Ground state of 5 particles with the Yukawa repulsion exp(−r)/r on a sphere under gravity

5 identical classical particles lie on the sphere ρ² + z² = 1, each with the energy U = 2(1 + z) (ρ is the distance from the z axis). Each of the 10 pairs adds v = exp(−r)/r, with r the straight-line distance. Enclose the lowest energy E₀ over all configurations.

Bounds are rounded outwards (lower ones down, upper ones up). Gaps come from the printed bounds.

The tangent in r² at r = 1.58 gives v ≥ 0.29853 − 0.067365r² (rounded outwards). All points lie in a ball of squared radius 1, so Σ_pairs r² ≤ 25, while U ≥ 0, and E₀ ≥ 1.30.

The best of 600 numerical descents (point group C4v), with its particles grouped by place on the meridian, and with distances and energies from the unrounded positions:
particles | ρ | z | azimuths φ (°) | nearest r | ΣU | Σv within
4 | 0.783 | −0.622 | 0 90 180 270 | 0.87 | 3.02705 | 1.45911
1 | 0 | −1 | – | 0.87 | 0 | 0
Pairs between rows add 1.92654. The total, verified and rounded up, gives E₀ ≤ 6.41270.

Let K(x, x′) = Σ_m K_m(s, s′) cos m(φ − φ′), s being the place on the meridian. If each K_m is a positive semidefinite form in a few functions of s, then Σ_ij K, with i = j included, is a sum of squares. Subtracting it and sharing the one-body terms among the pairs gives E₀ ≥ 10 min [v − 2K(x, x′) + W(x) + W(x′)] with W = [U − K(x, x)]/4. With functions adapted to the trial configuration above, a semidefinite program picks K at sampled positions, and the minimum is then bounded rigorously on small cells that cover all positions. Its dual, the relaxed optimum, is a pair distribution that no configuration need have. The table gives its (uncertified) particle count and mean z in zones cut midway between the rows above, omitting zones with under 0.01 and merging neighbours whose means nearly coincide. Gaps are relative to 5a|v′(a)| = 4.50, with a = 0.870 the median nearest distance.
functions for m = 0, 1, … | relaxed optimum | lower bound | gap | seconds
3 1 | 5 at −0.73 | 5.839 | 13% | 7.8
4 2 | 5 at −0.73 | 5.840 | 13% | 7.7
5 3 2 1 | 4.18 at −0.65, 0.82 at −0.97 | 6.3954 | 0.38% | 7.5
7 5 4 2 2 | 4 at −0.62, 1 at −1 | 6.41177 | 0.021% | 5.9

A harmonic costs nothing on a thin ring where its own sum vanishes. On the trial's largest row, the unrounded angles give Σ_ij cos m(φ − φ′) = 0, 0, 0, 16 for m = 1 to 4. Most of the best kernel's gap of 0.00093 is lost in passing from sampled positions to whole cells.

The number n of particles with z > cos(27π/32) ≈ −0.882 is 4 in the trial and 4 in the best kernel's relaxed optimum. Once n is fixed, pairs with two, one or no particles there can have separate minima. For n = 4 a new kernel gives 6 × 0.63851298 + 4 × 0.64528085 ≥ 6.41220. One more kernel is made for n = 0 to 3 together and one for n = 5 (21 s in all), and each n takes the best bound from any kernel, the earlier ones included:
n | E, at least
0 to 1 | 6.58380
2 | 6.54791
3 | 6.48147
4 | 6.41220
5 | 6.41177
Bounds above 6.41270 rule out all but n = 4 and 5 for a ground state. In all, 6.41177 ≤ E₀ ≤ 6.41270, a gap of 0.021% against the tangent's 114%.